Relaxation rate of a birth–death process with saturating self-activation

A count n = 0, 1, 2, … rises by one at rate b(n) = 3 + 4n/(n + 4) (inflow + saturating self-activation) and falls by one at rate d(n) = 0.1n(n + 1) (recombination with an excess partner). Bound the generator's gap Δ, with no cut-off on n.

Bounds are rounded outwards (lower ones down, upper ones up), and the constant B in Hardy's inequality is rounded up. Percentages come from the printed bounds.

For any observable f, the differences f(n+1) − f(n) decay under a tridiagonal matrix whose row n is −d(n), a(n) = b(n) + d(n+1), −b(n+1). Constants drop out, so its lowest level is Δ. A positive trial vector with successive ratios v(n) gives Chen's Barta-type bound Δ ≥ inf κ(n), κ = a(n) − d(n)/v(n−1) − b(n+1)v(n).
With v = 1, κ = (n³ + 10n² + 29n − 60)/[5(n + 4)(n + 5)], and runs −0.6, −2/15, 23/105, 18/35, 7/9, 46/45, …. Its least value is at n = 0, and gives no bound.

From π(n+1)/π(n) = b(n)/d(n+1), the equilibrium π runs 0.00012, 0.0017, 0.011, 0.040, 0.094, 0.156, 0.194, 0.187, 0.144, 0.091, 0.048, 0.021, 0.0080, 0.0027, …, with median 7. Hardy's inequality gives Δ ≥ 1/(4B), where B is the largest product of a tail's probability and the resistance Σ1/(πb) between it and the median. From the unrounded π, the largest on each side are 0.3027 × 2.179 for n ≤ 5 and 0.1714 × 2.185 for n ≥ 9. So Δ ≥ 1/(4 × 0.66) ≥ 0.378.

To force κ ≥ x, take p(n) = b(n+1)v(n) from the pivots p(n) = a(n) − x − b(n)d(n)/p(n−1):
n | b | d | a | p at x = 1.22, rounded down | at 1.23, up
0 | 3 | 0 | 3.2 | 1.98 | 1.97
1 | 3.8 | 0.2 | 4.4 | 2.796 | 2.785
2 | 13/3 | 0.6 | 83/15 | 3.383 | 3.37
3 | 33/7 | 1.2 | 47/7 | 3.822 | 3.806
4 | 5 | 2 | 8 | 4.163 | 4.143
5 | 47/9 | 3 | 424/45 | 4.438 | 4.411
6 | 5.4 | 4.2 | 11 | 4.669 | 4.629
7 | 61/11 | 5.6 | 701/55 | 4.874 | 4.807
8 | 17/3 | 7.2 | 44/3 | 5.075 | 4.95
9 | 75/13 | 9 | 218/13 | 5.318 | 5.05
10 | 41/7 | 11 | 667/35 | 5.721 | 5.07
11 | 89/15 | 13.2 | 323/15 | 6.623 | 4.856
12 | 6 | 15.6 | 24.2 | – | 3.695
13 | 103/17 | 18.2 | 460/17 | – | −4.014
As p(11) ≥ b(12), continue with v = 1. Then κ(12 + j) − 1.22 ≥ (10j³ + 399j² + 4997j + 17968)/[50(j + 16)(j + 17)] ≥ 0, so Δ ≥ 1.22. The pivot −4.014 shows that a finite block has a level at or below 1.23, so Δ ≤ 1.23.

The same two tests, with x optimized:
pivots kept | tail v | Δ ≥ | Δ ≤ | width over the best upper bound | seconds
3 | 1 | 0.166 | 2.49 | 189% | 0.1
5 | 1 | 0.648 | 2.07 | 116% | 0.1
8 | 1 | 1.08 | 1.52 | 36% | 0.09
10 | 1 | 1.199 | 1.313 | 9.3% | 0.09
13 | 1 | 1.22654 | 1.2326 | 0.49% | 0.1
15 | 1 | 1.22742 | 1.22785 | 0.035% | 0.1
18 | 1 | 1.22748 | 1.22749 | <0.001% | 0.1

So 1.22748 ≤ Δ ≤ 1.22749, a width of under 0.001% of the upper bound. Hardy reaches 31% of that bound. The test function n has ⟨b⟩/Var n ≈ 5.43/4.11, about 1.08 times that bound (uncertified).